Cluster expansion of a lattice gas on the bcc lattice: how to share the energy among clusters

The infinite bcc lattice consists of the integer points (x, y, z) with all three coordinates even or all odd, with metric R² = x² + y² + z². Each site has an occupation n = 0 or 1, and H = Σ V nᵢnⱼ + Σ W nᵢnⱼnₖ − Σ μ nᵢ, counting each pair once, with couplings labelled by symmetry class. W₁ acts on every image of the triangle (0,0,0), (2,0,0), (1,1,1) (12 per site). W₂ acts on every image of the triangle (0,0,0), (2,2,0), (1,1,1) (12 per site).

class | R² | example | pairs per site
1 | 3 | (0,0,0) to (1,1,1) | 4
2 | 4 | (0,0,0) to (2,0,0) | 3

Bound the ground-state energy per site, E₀, for (V₁, V₂, W₁, W₂, μ) = (3, 2, −1, 1, 4), (3, −1, 1, −1, 19) and (3, 2, 1, 1, 22).

Lower bounds given as decimals are rounded down. Gaps come from the printed bounds.

With spatial averages θ = ⟨n⟩, P = ⟨nᵢnⱼ⟩ and T = ⟨nᵢnⱼnₖ⟩, the energy per site is E = 4V₁P₁ + 3V₂P₂ + 12W₁T₁ + 12W₂T₂ − μθ. If a cluster's energy ε averages to E over its symmetry images, then E₀ ≥ min ε. Equal shares divide each coefficient by the number of such terms in the cluster. Optimized shares, from a linear program, move weight between terms that are congruent under the lattice's symmetries. Consistent marginals also allow differences of congruent products that are not in H, which average to zero too. Every bound is checked exactly on all states. The clusters need not be nested, and a site's letter also stands for its value.

sites | cluster | terms in θ, P₁, P₂, T₁, T₂ | states up to symmetry
9 | a (0,0,0), b (2,0,0), c (0,2,0), d (2,2,0), e (1,1,1), f (0,0,2), g (2,0,2), k (0,2,2), l (2,2,2) | 9, 8, 12, 12, 12 | 44
10 | a (0,−2,0), b (−2,0,0), c (0,0,0), d (2,0,0), e (0,2,0), f (−1,−1,1), g (1,−1,1), k (−1,1,1), l (1,1,1), m (0,0,2) | 10, 16, 9, 24, 16 | 204
13 | a (0,0,0), b (2,0,0), c (0,2,0), d (2,2,0), e (1,−1,1), f (−1,1,1), g (1,1,1), k (3,1,1), l (1,3,1), m (0,0,2), o (2,0,2), p (0,2,2), r (2,2,2) | 13, 24, 16, 44, 28 | 708

For (3, 2, −1, 1, 4), take particles only where x + y + z ≡ 0 mod 4 (4-site cell, D0₃ order). Its moments (θ, P₁, P₂, T₁, T₂) are (1/4, 0, 0, 0, 0), so E₀ ≤ −1. The table gives a lowest state of each cluster under equal shares, and its lower bounds. Gaps, in brackets, are relative to the ordering energy (a uniformly random configuration’s energy minus this one’s), 5/2 + 1 = 7/2. Consistent marginals gain nothing over optimized shares on these clusters.

sites | lowest state | equal | optimized
9 | 011001001 | −16/9 (22%) | −4/3 (9.5%)
10 | 1101100001 | −2 (29%) | −1
13 | 0000110110000 | −16/13 (6.6%) | −1

So E₀ = −1. On 9 sites equal shares pick 011001001, which, averaged over the cluster's symmetries, gives ⟨e⟩ = 0 but ⟨a⟩ = 1/2, although these are congruent.

For (3, −1, 1, −1, 19), take vacancies only where x + y + z ≡ 0 mod 4 (4-site cell, D0₃ order). Its moments are (3/4, 1/2, 1/2, 1/4, 1/2), so E₀ ≤ −51/4. Gaps, in brackets, are relative to the ordering energy, −29/4 + 51/4 = 11/2. Consistent marginals gain nothing over optimized shares on these clusters.

sites | lowest state | equal | optimized
9 | 111101111 | −179/9 (130%) | −41/3 (17%)
10 | 1101111111 | −239/15 (58%) | −51/4
13 | 1111110111111 | −14.282 (28%) | −51/4

So E₀ = −51/4.

For (3, 2, 1, 1, 22), take particles only where x ≡ 0 mod 2 (2-site cell, B2 order). Its moments are (1/2, 0, 1/2, 0, 0), so E₀ ≤ −8. Gaps, in brackets, are relative to the ordering energy, −7/2 + 8 = 9/2. Consistent marginals gain nothing over optimized shares on these clusters.

sites | lowest state | equal | optimized
9 | 111101111 | −122/9 (123%) | −58/7 (6.3%)
10 | 1101100001 | −11 (67%) | −8
13 | 1111000001111 | −235/26 (23%) | −8

So E₀ = −8.

The linear programs for the two largest clusters took 0.1 s on 10 sites and 0.6 s on 13 sites.